Barta bounds for the 1sσ level of NLi⁹⁺ at R = 0.2

An electron in ℝ³ has H = −½Δ − 7/r_A − 3/r_B in atomic units, with A and B fixed 0.2 apart. With ξ = (r_A+r_B)/0.2 and η = (r_B−r_A)/0.2, 1sσ is f(ξ)g(η), where f has no node and g has no node. We enclose its energy E without any integral.

Bounds are rounded outwards (lower ones down, upper ones up). Gaps come from the printed bounds.

The atomic ψ = exp(−7r_A) has Hψ/ψ = −49/2 − 3/r_B, which has no floor. With both cusps, exp(−7r_A − 3r_B) has Hψ/ψ = −29 − 21cos θ, where AB subtends θ at the electron, so −50 ≤ E ≤ −8.

For E = −50p², 2r_Ar_B(H−E) acts on fg as the sum of
X = −(ξ²−1)∂² − 2ξ∂ + p²(ξ²−1) − 2ξ and Y = −(1−η²)∂² + 2η∂ + p²(1−η²) − 0.8η.
X's lowest eigenvalue α and Y's lowest β grow with p and cancel at 1sσ, so α + β ≥ 0 at some p proves E ≥ −50p². By Barta's inequality they lie within the ranges of Xf/f and Yg/g for positive trial functions.

From below, take p = 0.879, t = (ξ−1)/(ξ+1) in [0,1), and f = (ξ+1)^(0.1377) e^(−0.879ξ)h(t). Then Xf/f has the term (1.758×1.1377 − 2)ξ ≥ 0.0000766, and the rest is −0.3798 − 0.0190t − [t(1−t)²h″ + (1 − 5.2406t + 0.7246t²)h′]/h. Put h = exp(∫v dt) with v = 0.0042. That makes the rest
−0.3840 + 0.0030t − 0.0030t² − (2×10⁻⁵)t³,
whose turning and end values are −0.3840 at t = 0, −0.3832 at 0.50 and −0.3840 at 1. Adding the ξ term's 0.0000766, α ≥ −0.384.
Put g = exp(∫v dη) with v = 0.441 + 0.1929η − 0.0417η². Then Yg/g = 0.7726 − 0.8η − 0.7726η² − (1−η²)(0.3874 + 0.0867η + 0.0004η² − 0.0161η³ + 0.0017η⁴) + 2η(0.441 + 0.1929η − 0.0417η²)
= 0.3853 − 0.0047η + 0.0001η² + 0.0194η³ − 0.0013η⁴ − 0.0161η⁵ + 0.0017η⁶,
whose turning and end values are 0.3872 at η = −1, 0.3844 at −0.78, 0.3862 at −0.30, 0.3843 at 0.31, 0.3861 at 0.81 and 0.3844 at 1. So β ≥ 0.384, α + β ≥ 0, and E ≥ −50(0.879)² ≥ −38.633. Here and below, coefficients are shown rounded, but each step and value uses the exact ones.

From above, take p = 0.875, and f = (ξ+1)^(0.14) e^(−0.875ξ). Then Xf/f has the term (1.75×1.14 − 2)ξ ≤ −0.005, and the rest is −0.385 − 0.0196t, which runs from −0.3850 at t = 0 to −0.4046 at 1. Adding the ξ term's −0.005, α ≤ −0.390.
Put g = exp(∫v dη) with v = 0.44 + 0.19η − 0.04η². Then Yg/g = 0.7656 − 0.8η − 0.7656η² − (1−η²)(0.3836 + 0.0872η + 0.0009η² − 0.0152η³ + 0.0016η⁴) + 2η(0.44 + 0.19η − 0.04η²)
= 0.3820 − 0.0072η − 0.0029η² + 0.0224η³ − 0.0007η⁴ − 0.0152η⁵ + 0.0016η⁶,
whose turning and end values are 0.3800 at η = −1, 0.3792 at −0.89, 0.3833 at −0.30, 0.3799 at 0.43, 0.3810 at 0.84 and 0.3800 at 1. So β ≤ 0.384, α + β ≤ −0.006, and E ≤ −50(0.875)² ≤ −38.28.

At p = 0.879, α's floor −0.384 becomes −0.399 without the coefficient 0.0042. At p = 0.879, β's floor 0.384 becomes −0.50 without the coefficient 0.441, −0.01 without the coefficient 0.1929 and 0.30 without the coefficient −0.0417. Without (ξ+1)^(0.1377), Xf/f would fall like −0.242ξ and give no bound.

Tuning p and the polynomials in the two exponents, of the listed degrees in t and η, gives these bounds on E. It starts from a fit to the finite-difference results below. The slack is how far the floors lie under α and β at the true p.
degrees | lower | upper | gap/(−E) | slack under α, β | time
0, 0 | −85.9 | −27.8 | 151% | 0.02, 1 | 2 ms
0, 1 | −50.1 | −36.2 | 36% | 0.02, 0.4 | 20 ms
1, 2 | −39.4 | −38.0 | 3.6% | 0.0004, 0.04 | 60 ms
1, 3 | −38.623 | −38.577 | 0.12% | 0.0004, 0.001 | 40 ms
2, 4 | −38.608 | −38.580 | 0.073% | 1×10⁻⁵, 0.0006 | 50 ms
3, 6 | −38.59514 | −38.59495 | 0.00049% | <10⁻⁶, 4×10⁻⁶ | 60 ms
4, 8 | −38.595034 | −38.595022 | 3.1×10⁻⁵% | <10⁻⁶, <10⁻⁶ | 80 ms

Finite differences, uncertified, give E ≈ −38.5950 and α = −β ≈ −0.3849. At degree 3, the best Yg/g touches its floor at −0.79 (weight 0.16), 0.31 (weight 0.62) and 1.00 (weight 0.22), the weights being the Lagrange multipliers of the search for the highest floor. As a distribution these have ⟨η⟩ = 0.29 and ⟨η²⟩ = 0.38, against the true 0.29 and 0.38.